Three lower bounds compared for a sech-type well in four-dimensional hyperbolic space

(a) A particle in four-dimensional hyperbolic space of curvature −1 has H = −∇² + V with V = −6 sech²r − 12 sech⁴r (ħ²/2m = 1), where r is the distance from a fixed point. E₀ is its lowest energy. Bound E₀ by a solvable potential, by a factorization and by Temple's inequality.
(b) As in (a), with V = −6 sech²r − 20 sech⁴r.

Bounds are rounded outwards (lower ones down, upper ones up), and energy variances are rounded up. Gaps, percentages and ratios of misses come from the rounded numbers as printed.

(a) The ground state has no node, so work among radial states. Here ∇²ψ = ψ″ + 3ψ′ coth r, with weight sinh³r. Put y = sech²r ∈ (0, 1], so that y′ = −2y tanh r, tanh²r = 1 − y and V = −6y − 12y².

The Pöschl–Teller potential V₀ = −285y/16 has levels eₙ = 9/4 − (9/4 − 2n)² for n < 9/8, and a continuum from 9/4. Since
  V − V₀ + 1/5 = 1/5 + 189y/16 − 12y² = (1 − y)(3/16 + 12y) + 1/80 ≥ 0
min–max gives E₀ ≥ −45/16 − 1/5 = −241/80.

For real W(r), integrating ‖ψ′ + Wψ‖² by parts gives H = A†A + U, with A = d/dr + W and U = V + div W − W², where div W = W′ + 3W coth r. As A†A ≥ 0, E₀ ≥ inf U, and a number lies under U if the difference can be written with no negative term. With W = (a + by) tanh r, U = 3a − a² + (a² − 2ab + a + b − 6)y + (2ab − b² + 3b − 12)y² + b²y³, and inf U is largest near a = 3.17 and b = 1.24. For W = (19/6 + 5y/4) tanh r,
  div W = 19/2 + 53y/12 + 15y²/4 and W² = 361/36 − 19y/9 − 305y²/48 − 25y³/16
  U = −19/36 + 19y/36 − 91y²/48 + 25y³/16
  U + 9/16 = 5/144 + 19y/36 − 91y²/48 + 25y³/16 = (y − 5/8)²(11/192 + 25y/16) + (455/36864 − 101y/9216) ≥ 0
so E₀ ≥ −9/16 = −0.5625.

Let E₁ be the bottom of the rest of the spectrum in this sector. The Pöschl–Teller potential V₀ = −456y/25 has levels eₙ = 9/4 − (23/10 − 2n)² for n < 23/20, and a continuum from 9/4. Since
  V − V₀ = 306y/25 − 12y² = y(306/25 − 12y) ≥ 0
min–max gives E₁ ≥ 54/25 > 2. If E₁ ≥ ρ, then (H − E₀)(H − ρ) ≥ 0, so a state of mean energy η < ρ and variance σ² gives Temple's bounds η − σ²/(ρ − η) ≤ E₀ ≤ η.

For ψ = (1 + 7y/5)φ with φ = sech³r, (H + 1)ψ = (1 − 33y/5 + 108y²/5 − 84y³/5)φ. Averaging over the normalized φ², ⟨yⁿ⁺¹⟩/⟨yⁿ⟩ = (2n + 3)/(2n + 7), so ⟨y⟩ = 3/7, ⟨y²⟩ = 5/21, ⟨y³⟩ = 5/33, ⟨y⁴⟩ = 15/143, ⟨y⁵⟩ = 1/13 and ⟨y⁶⟩ = 1/17. Then
  ‖ψ‖² = ⟨1 + 14y/5 + 49y²/25⟩ = 1 + 6/5 + 7/15 = 8/3
  (ψ, (H + 1)ψ) = ⟨1 − 26y/5 + 309y²/25 + 336y³/25 − 588y⁴/25⟩ = 1 − 78/35 + 103/35 + 112/55 − 1764/715 = 584/455
  ‖(H + 1)ψ‖² = ⟨1 − 66y/5 + 2169y²/25 − 7968y³/25 + 17208y⁴/25 − 18144y⁵/25 + 7056y⁶/25⟩ = 1 − 198/35 + 723/35 − 2656/55 + 51624/715 − 18144/325 + 7056/425 = 8328/12155
so η = −1 + (584/455)/(8/3) = −236/455 and σ² = (8328/12155)/(8/3) − (219/455)² < 0.0253. Thus E₀ ≥ −236/455 − 0.0253/(2 + 236/455) > −0.5288.

So −0.5288 ≤ E₀ ≤ −0.5186, a gap of 0.37% of the binding energy (2.77 below the continuum at 9/4). Numerically (uncertified) E₀ ≈ −0.51970. On the same scale the lower bounds −3.0125, −0.5625 and −0.5288 miss it by 90%, 1.5% and 0.33%, and the upper by 0.040%. Here Temple's inequality comes 0.0428/0.0091 ≈ 4.7 times closer than the factorization.

(b) Put y = sech²r ∈ (0, 1], so that y′ = −2y tanh r, tanh²r = 1 − y and V = −6y − 20y².

The Pöschl–Teller potential V₀ = −99y/4 has levels eₙ = 9/4 − (3 − 2n)² for n < 3/2, and a continuum from 9/4. Since
  V − V₀ + 5/4 = 5/4 + 75y/4 − 20y² = (1 − y)(5/4 + 20y) ≥ 0
min–max gives E₀ ≥ −27/4 − 5/4 = −8.

With W = (a + by) tanh r, U = 3a − a² + (a² − 2ab + a + b − 6)y + (2ab − b² + 3b − 20)y² + b²y³, and inf U is largest near a = 3.93 and b = 1.73. For W = (98/25 + 43y/25) tanh r,
  div W = 294/25 + 141y/25 + 129y²/25 and W² = 9604/625 − 1176y/625 − 6579y²/625 − 1849y³/625
  U = −2254/625 + 951y/625 − 2696y²/625 + 1849y³/625
  U + 2284/625 = (y − 3/4)²(161/2000 + 1849y/625) + (87/2000)(y − 1/4)² ≥ 0
so E₀ ≥ −2284/625 > −3.655.

The Pöschl–Teller potential V₀ = −238y/9 has levels eₙ = 9/4 − (19/6 − 2n)² for n < 19/12, and a continuum from 9/4. Since
  V − V₀ = 184y/9 − 20y² = y(184/9 − 20y) ≥ 0
min–max gives E₁ ≥ 8/9.

For ψ = (1 + 4y/3)φ with φ = sech⁴r, (H + 4)ψ = (−14y/3 + 28y² − 80y³/3)φ. Averaging over the normalized φ², ⟨yⁿ⁺¹⟩/⟨yⁿ⟩ = (2n + 5)/(2n + 9), so ⟨y⟩ = 5/9, ⟨y²⟩ = 35/99, ⟨y³⟩ = 35/143, ⟨y⁴⟩ = 7/39, ⟨y⁵⟩ = 7/51 and ⟨y⁶⟩ = 35/323. Then
  ‖ψ‖² = ⟨1 + 8y/3 + 16y²/9⟩ = 1 + 40/27 + 560/891 = 2771/891
  (ψ, (H + 4)ψ) = ⟨−14y/3 + 196y²/9 + 32y³/3 − 320y⁴/9⟩ = −70/27 + 6860/891 + 1120/429 − 2240/351 = 1190/891
  ‖(H + 4)ψ‖² = ⟨196y²/9 − 784y³/3 + 9296y⁴/9 − 4480y⁵/3 + 6400y⁶/9⟩ = 6860/891 − 27440/429 + 65072/351 − 31360/153 + 224000/2907 = 349636/287793
so η = −4 + (1190/891)/(2771/891) = −582/163 and σ² = (349636/287793)/(2771/891) − (70/163)² < 0.207. Thus E₀ ≥ −582/163 − 0.207/(8/9 + 582/163) > −3.617.

So −3.617 ≤ E₀ ≤ −3.570, a gap of 0.81% of the binding energy (5.83 below the continuum at 9/4). Numerically (uncertified) E₀ ≈ −3.5781. On the same scale the lower bounds −8.000, −3.655 and −3.617 miss it by 76%, 1.3% and 0.67%, and the upper by 0.14%. Here Temple's inequality comes 0.0769/0.0389 ≈ 2.0 times closer than the factorization.